Two spinless fermions on a ring with two barriers

Two spinless fermions (ħ = m = 1) move in the continuum on a ring of circumference 12, with −6 ≤ x ≤ 6, in the potential v(x) = χ[−3.25, −2.75] + 2χ[2.75, 3.25], where χ is 1 on its interval and 0 elsewhere. They have the Rydberg-dressed repulsion w(r) = 2/[1 + (r/2)⁶] along the chord r = (12/π)|sin(πΔx/12)|. E is the lowest level without flux. What does a flux Φ of half a quantum do?

Bounds, including those on w and one-particle levels, are rounded outwards (lower ones down, upper ones up). Tabulated gaps come from the printed numbers.

The lowest one-particle levels are:
Φ | orbital | free wavenumber | energy to first order in v | certified at least
0 | 1 | 0 | 0 + 0.125 | 0.069
0 | 2, 3 | ±(1/6)π | 0.137 + 0.125 ± 0.124 | 0.138, 0.310
0 | 4, 5 | ±(1/3)π | 0.548 + 0.125 ± 0.119 | 0.553, 0.768
0 | 6, 7 | ±(1/2)π | 1.234 + 0.125 ± 0.113 | 1.245, 1.471
½ | 1, 2 | ±(1/12)π | 0.034 + 0.125 ± 0.042 | 0.086, 0.107
½ | 3, 4 | ±(1/4)π | 0.308 + 0.125 ± 0.041 | 0.386, 0.438
Dropping w gives E ≥ 0.069 + 0.138 = 0.207, and w ≥ w(12/π) ≥ 0.040 raises that to 0.247.

A preliminary trial state gives E ≤ 0.32. Bazley's inequality w ≥ P[P(w + c)⁻¹P]⁻¹P − c holds for any projection P and shift c > 0. If P keeps the orbital products with energy under the cutoff 0.32 + c, all others stay at or above 0.32, and a finite matrix gives the bound. For the orbitals (1,2) alone, ⟨w⟩ ≈ 0.810 − 0.657 ≈ 0.153 would become 1/8.138 − 0.05 ≈ 0.073 at c = 0.05. The cutoff 0.37 keeps one state and gives 0.280. The final trial state's main configurations in the first eight orbitals have these uncertified weights.
orbitals | energy | in that matrix's lowest state | in the final trial state
(1,2) | 0.069 + 0.138 = 0.207 | 1.0000 | 0.9649
(3,4) | 0.310 + 0.553 = 0.863 | left out | 0.0162
(2,5) | 0.138 + 0.768 = 0.906 | left out | 0.0122
(2,3) | 0.138 + 0.310 = 0.448 | left out | 0.0059
(1,4) | 0.069 + 0.553 = 0.622 | left out | 0.0003
(1,6) | 0.069 + 1.245 = 1.314 | left out | 0.0002
all others | – | under 0.0005 | 0.0003

Rayleigh–Ritz gives upper bounds, and gaps are relative to w's effect, 0.106.
c | cutoff | states | lower | upper | gap | time
0.05 | 0.37 | 1 | 0.280 | 0.361 | 76% | 20 ms
0.3 | 0.62 | 3 | 0.301 | 0.355 | 51% | 30 ms
1 | 1.32 | 10 | 0.3121 | 0.3135 | 1.3% | 30 ms
3 | 3.32 | 31 | 0.31270 | 0.31290 | 0.19% | 30 ms
10 | 10.32 | 110 | 0.312752 | 0.312763 | 0.010% | 40 ms
At the fixed cutoff 3.32, c = 0.15 gives 0.312287, c = 1.5 gives 0.312602, c = 3 gives 0.312702 and c = 3.3 gives only the omitted states' 3.32 − 3.3 = 0.02. Altogether 0.312752 ≤ E ≤ 0.312763. Even without w, the enclosures of the orbital energies would leave a gap of 1.3×10⁻⁵.

The same method encloses the other state.
state | bound without w | main orbitals and weight | lower | upper | minus E
lowest level at Φ = ½ | 0.193 | (1,2), 95% | 0.303554 | 0.303570 | [−0.009209, −0.009182]
The flux lowers the ground state by between 0.009182 and 0.009209.

Other repulsions give:
w | ground state at Φ = 0 | at Φ = ½ | shift
0.2/[1 + (r/2)⁶] | [0.22225, 0.22227] | [0.20944, 0.20947] | [−0.01283, −0.01278]
0.5/[1 + (r/2)⁶] | [0.24093, 0.24095] | [0.22952, 0.22955] | [−0.01143, −0.01138]
1/[1 + (r/2)⁶] | [0.26769, 0.26771] | [0.25748, 0.25750] | [−0.01023, −0.01019]
3/[1 + (r/2)⁶] | [0.35220, 0.35222] | [0.34346, 0.34348] | [−0.00876, −0.00872]